A rational local energy for a Coulomb-plus-quadratic potential in four dimensions

(a) A particle in four dimensions has H = −∇² + V with V = 2r² − 16/r (ħ²/2m = 1). E₀ is its lowest energy. Bound E₀ by Barta's inequality, with a polynomial factor in the positive function, and by a trial state.
(b) E₀ is its lowest energy with angular momentum ℓ = 1. The rest is as in (a).
(c) E₀ is its lowest energy with angular momentum ℓ = 3. The rest is as in (a).

Bounds are rounded outwards (lower ones down, upper ones up). Gaps and percentages come from the rounded numbers as printed.

(a) The ground state has no node, so work among radial states. Here ∇²ψ = ψ″ + 3ψ′/r, with weight r³.

If ψ > 0 and U = Hψ/ψ, the energy of any gψ is ∫ψ²(g′² + Ug²) with the same weight, so E₀ ≥ inf U.

Take ψ = φ = e^(−43r/8). Then
  ψ′/φ = −43/8
  ∇²ψ/φ = 1849/64 − 129/(8r)
  U = 2r² − 1849/64 + 1/(8r)
  r(U + 1813/64) = 2r³ − 9r/16 + 1/8 = (r − 1/3)²(2r + 211/192) + (15/64)(r − 1/9)² ≥ 0
so E₀ ≥ −1813/64 > −28.329.

Take ψ = (1 + r/3)φ with φ = e^(−17r/3). Then
  ψ′/φ = −17r/9 − 16/3
  ∇²ψ/φ = 289r/27 + 68/3 − 16/r
  U = (2r³/3 + 2r² − 289r/27 − 28)/(1 + r/3)
  (r + 3)(U + 141/5) = 2r³ + 6r² − 176r/45 + 3/5 = (r − 1/3)²(2r + 87/25) + (289/75)(r − 4/17)² ≥ 0
so E₀ ≥ −141/5 = −28.2.

Upper bound. The mean energy of any trial state is at least E₀. The state ψ = e^(−ar) has ⟨rⁿ⁺¹⟩/⟨rⁿ⟩ = (n + 4)/(2a), and kinetic energy a². So ⟨H⟩ = a² + 10/a² − 32a/3, which has a minimum near a = 5.40, and a = 27/5 gives E₀ ≤ 729/25 + 250/729 − 288/5 < −28.097.

So −28.200 ≤ E₀ ≤ −28.097, a gap of 0.35% of the kinetic energy (29.1). Numerically (uncertified) E₀ ≈ −28.0993. On the same scale the lower bounds −28.329 and −28.200 miss it by 0.79% and 0.35%, and the upper by 0.0079%.

(b) Writing ψ = rYf(r), with Y a spherical harmonic, makes f a radial function in 6 dimensions, with ∇²f = f″ + 5f′/r and weight r⁵.

If f > 0 and U = Hf/f, the energy of any gf is ∫f²(g′² + Ug²) with the same weight, so E₀ ≥ inf U.

Take f = φ = e^(−7r/2). Then
  f′/φ = −7/2
  ∇²f/φ = 49/4 − 35/(2r)
  U = 2r² − 49/4 + 3/(2r)
  r(U + 55/6) = 2r³ − 37r/12 + 3/2 = 2r(r − 2/3)² + (8/3)(r − 3/4)² + r/36 ≥ 0
so E₀ ≥ −55/6 > −9.167.

Take f = (1 + 3r/4)φ with φ = e^(−4r). Then
  f′/φ = −3r − 13/4
  ∇²f/φ = 12r − 5 − 65/(4r)
  U = (3r³/2 + 2r² − 12r − 7 + 1/(4r))/(1 + 3r/4)
  r(3r + 4)(U + 134/15) = 6r⁴ + 8r³ − 106r²/5 + 116r/15 + 1 = r(r − 3/4)²(6r + 17) + (37/40)(r − 1)² + r/48 + 3/40 ≥ 0
so E₀ ≥ −134/15 > −8.934.

Take f = (1 + 21r/16 + 7r²/4)φ with φ = e^(−39r/8). Then
  f′/φ = −273r²/32 − 371r/128 − 57/16
  ∇²f/φ = 10647r²/256 − 46683r/1024 − 3/128 − 285/(16r)
  U = (7r⁴/2 + 21r³/8 − 10135r²/256 + 18011r/1024 − 2685/128 + 29/(16r))/(1 + 21r/16 + 7r²/4)
  r(28r² + 21r + 16)(U + 259/30) = 56r⁵ + 42r⁴ − 94009r³/240 + 148071r²/320 − 23699r/120 + 29 = (r − 1)²[(r − 2/5)²(56r + 834/5) + 32(r − 1/4)² + 931r/1200 + 39/125] + 301r²/960 + 17r/80 ≥ 0
so E₀ ≥ −259/30 > −8.634.

Upper bound. The state f = e^(−ar) has ⟨rⁿ⁺¹⟩/⟨rⁿ⟩ = (n + 6)/(2a), and kinetic energy a². So ⟨H⟩ = a² + 21/a² − 32a/5, which has a minimum near a = 3.64, and a = 7/2 gives E₀ ≤ 49/4 + 12/7 − 112/5 = −1181/140 < −8.435.

A more flexible state does better. Take f = (1 + 5r/2)φ with φ = e^(−9r/2), so that f′/φ = −45r/4 − 2. Averaging over the normalized φ², ⟨rⁿ⁺¹⟩/⟨rⁿ⟩ = (n + 6)/9, so ⟨1/r⟩ = 9/5, ⟨r⟩ = 2/3, ⟨r²⟩ = 14/27, ⟨r³⟩ = 112/243 and ⟨r⁴⟩ = 112/243. Then
  norm = ⟨25r²/4 + 5r + 1⟩ = 175/54 + 10/3 + 1 = 409/54
  kinetic = ⟨2025r²/16 + 45r + 4⟩ = 525/8 + 30 + 4 = 797/8
  potential = ⟨25r⁴/2 + 10r³ + 2r² − 100r − 80 − 16/r⟩ = 1400/243 + 1120/243 + 28/27 − 200/3 − 80 − 144/5 = −22148/135
and E₀ ≤ (797/8 − 22148/135)/(409/54) = −69589/8180 < −8.507.

So −8.634 ≤ E₀ ≤ −8.507, a gap of 0.97% of the kinetic energy (13.1). Numerically (uncertified) E₀ ≈ −8.5170. On the same scale the lower bounds −9.167, −8.934 and −8.634 miss it by 5.0%, 3.2% and 0.89%, and the upper bounds −8.435 and −8.507 by 0.63% and 0.076%.

(c) Writing ψ = r³Yf(r), with Y a spherical harmonic, makes f a radial function in 10 dimensions, with ∇²f = f″ + 9f′/r and weight r⁹.

Take f = φ = e^(−3r). Then
  f′/φ = −3
  ∇²f/φ = 9 − 27/r
  U = 2r² − 9 + 11/r
  r(U − 11/4) = 2r³ − 47r/4 + 11 = (r − 7/5)²(2r + 28/5) + r/100 + 3/125 ≥ 0
so E₀ ≥ 11/4 = 2.75.

Take f = (1 − 2r + 5r²/2)φ with φ = e^(−19r/4). It is positive, as 5r²/2 − 2r + 1 = (r − 1)² + 3r²/2. Then
  f′/φ = −95r²/8 + 29r/2 − 27/4
  ∇²f/φ = 1805r²/32 − 399r/2 + 2833/16 − 243/(4r)
  U = (5r⁴ − 4r³ − 1741r²/32 + 319r/2 − 2321/16 + 179/(4r))/(1 − 2r + 5r²/2)
  r(5r² − 4r + 2)(U − 107/30) = 10r⁵ − 8r⁴ − 6079r³/48 + 4999r²/15 − 35671r/120 + 179/2 = (r − 5/6)²[10r(r − 5/3)² + 42(r − 7/4)² + 11r/144 + 269/8640] + (1/64)(r − 3)² + r/405 + 923/62208 ≥ 0
so E₀ ≥ 107/30 > 3.56.

Upper bound. The state f = e^(−a²r²/2) has ⟨rⁿ⁺²⟩/⟨rⁿ⟩ = (n + 10)/(2a²) and ⟨r⟩ = 315√π/(256a), and kinetic energy 5a². So ⟨H⟩ = 5a² + 10/a² − 35√π·a/8, which has a minimum near a = 1.44, and a = 3/2 gives E₀ ≤ 45/4 + 40/9 − 105√π/16 < 4.07.

So 3.56 ≤ E₀ ≤ 4.07, a gap of 4.9% of the kinetic energy (10.5). Numerically (uncertified) E₀ ≈ 3.910. On the same scale the lower bounds 2.75 and 3.56 miss it by 11% and 3.3%, and the upper by 1.5%.